Testing second-order perturbation theory for a quartic single well

(a) A particle on the line has H = −d²/dx² + V with V = x⁴ + x² − 4x (ħ²/2m = 1). E₀ is its lowest energy. Let C be the energy through second order in P = x⁴ − 4x. First order is too high and the second-order term is negative, which suggests E₀ ≥ C. Prove or refute this.
(b) As in (a), with V = x⁴ + 4x² − 4x.

Bounds are rounded outwards (lower ones down, upper ones up), and in the proof C is rounded towards E₀. Gaps and percentages come from the rounded numbers as printed.

(a) Without P the state is φ = e^(−x²/2), at energy 1. Averaging over the normalized φ², x is Gaussian with mean 0 and variance 1/2, so ⟨x⟩ = 0, ⟨x²⟩ = 1/2, ⟨x³⟩ = 0, ⟨x⁴⟩ = 3/4, ⟨x⁵⟩ = 0, ⟨x⁶⟩ = 15/8 and ⟨x⁸⟩ = 105/16. Then the first order is ⟨x⁴ − 4x⟩ = 3/4. The correction gφ solves −g″ + 2xg′ = −x⁴ + 4x + 3/4, and matching powers gives g = −x⁴/8 − 3x²/8 + 2x. The second order is
  ⟨g(P − 3/4)⟩ = ⟨−x⁸/8 − 3x⁶/8 + 5x⁵/2 + 3x⁴/32 + 3x³/2 − 247x²/32 − 3x/2⟩ = −105/128 − 45/64 + 9/128 − 247/64 = −85/16
so C = 1 + 3/4 − 85/16 = −57/16 < −3.562.

For real W(x), integrating ‖ψ′ + Wψ‖² by parts gives H = A†A + U, with A = d/dx + W and U = V + W′ − W². As A†A ≥ 0, E₀ ≥ inf U, and a number lies under U if the difference can be written with no negative term. With W = ax², U = (1 − a²)x⁴ + x² + (2a − 4)x, and inf U is largest near a = 1.00. For W = x²,
  W′ = 2x and W² = x⁴
  U = x² − 2x
  U + 1 = x² − 2x + 1 = (x − 1)² ≥ 0
so E₀ ≥ −1. That exceeds C, so the claim is true here.

Upper bound. The mean energy of any trial state is at least E₀. Take ψ = φ = e^(−9(x − 2/3)²/8), so that ψ′/φ = 3/2 − 9x/4. Averaging over the normalized φ², x is Gaussian with mean 2/3 and variance 2/9, so ⟨x⟩ = 2/3, ⟨x²⟩ = 2/3 and ⟨x⁴⟩ = 76/81. Then
  kinetic = ⟨81x²/16 − 27x/4 + 9/4⟩ = 27/8 − 9/2 + 9/4 = 9/8
  potential = ⟨x⁴ + x² − 4x⟩ = 76/81 + 2/3 − 8/3 = −86/81
and E₀ ≤ 9/8 − 86/81 = 41/648 < 0.064.

So −1.000 ≤ E₀ ≤ 0.064, a gap of 49% of the zero-point energy (2.18). Numerically (uncertified) E₀ ≈ 0.0243. On the same scale the lower bound misses it by 47%, and the upper by 1.8%. C = −3.5625 lies below the numerical E₀ by 165% of that scale.

(b) Without P the state is φ = e^(−x²), at energy 2. Averaging over the normalized φ², x is Gaussian with mean 0 and variance 1/4, so ⟨x⟩ = 0, ⟨x²⟩ = 1/4, ⟨x³⟩ = 0, ⟨x⁴⟩ = 3/16, ⟨x⁵⟩ = 0, ⟨x⁶⟩ = 15/64 and ⟨x⁸⟩ = 105/256. Then the first order is ⟨x⁴ − 4x⟩ = 3/16. The correction gφ solves −g″ + 4xg′ = −x⁴ + 4x + 3/16, and matching powers gives g = −x⁴/16 − 3x²/32 + x. The second order is
  ⟨g(P − 3/16)⟩ = ⟨−x⁸/16 − 3x⁶/32 + 5x⁵/4 + 3x⁴/256 + 3x³/8 − 2039x²/512 − 3x/16⟩ = −105/4096 − 45/2048 + 9/4096 − 2039/2048 = −533/512
so C = 2 + 3/16 − 533/512 = 587/512 < 1.1465.

With W = bx + a, U = x⁴ + (4 − b²)x² − (2ab + 4)x + b − a², and inf U is largest near a = −0.913 and b = 2.19. For W = 11x/5 − 9/10,
  W′ = 11/5 and W² = 121x²/25 − 99x/25 + 81/100
  U = x⁴ − 21x²/25 − x/25 + 139/100
  U − 59/50 = x⁴ − 21x²/25 − x/25 + 21/100 = (x² − 9/20)² + (3/50)(x − 1/3)² + 1/1200 ≥ 0
so E₀ ≥ 59/50 = 1.18. That exceeds C, so the claim is true here.

Upper bound. Take ψ = φ = e^(−5(x − 3/8)²/4), so that ψ′/φ = 15/16 − 5x/2. Averaging over the normalized φ², x is Gaussian with mean 3/8 and variance 1/5, so ⟨x⟩ = 3/8, ⟨x²⟩ = 109/320 and ⟨x⁴⟩ = 31593/102400. Then
  kinetic = ⟨25x²/4 − 75x/16 + 225/256⟩ = 545/256 − 225/128 + 225/256 = 5/4
  potential = ⟨x⁴ + 4x² − 4x⟩ = 31593/102400 + 109/80 − 3/2 = 17513/102400
and E₀ ≤ 5/4 + 17513/102400 < 1.4211.

So 1.1800 ≤ E₀ ≤ 1.4211, a gap of 10% of the zero-point energy (2.36). Numerically (uncertified) E₀ ≈ 1.41198. On the same scale the lower bound misses it by 9.8%, and the upper by 0.39%. C ≈ 1.14648 lies below the numerical E₀ by 11% of that scale.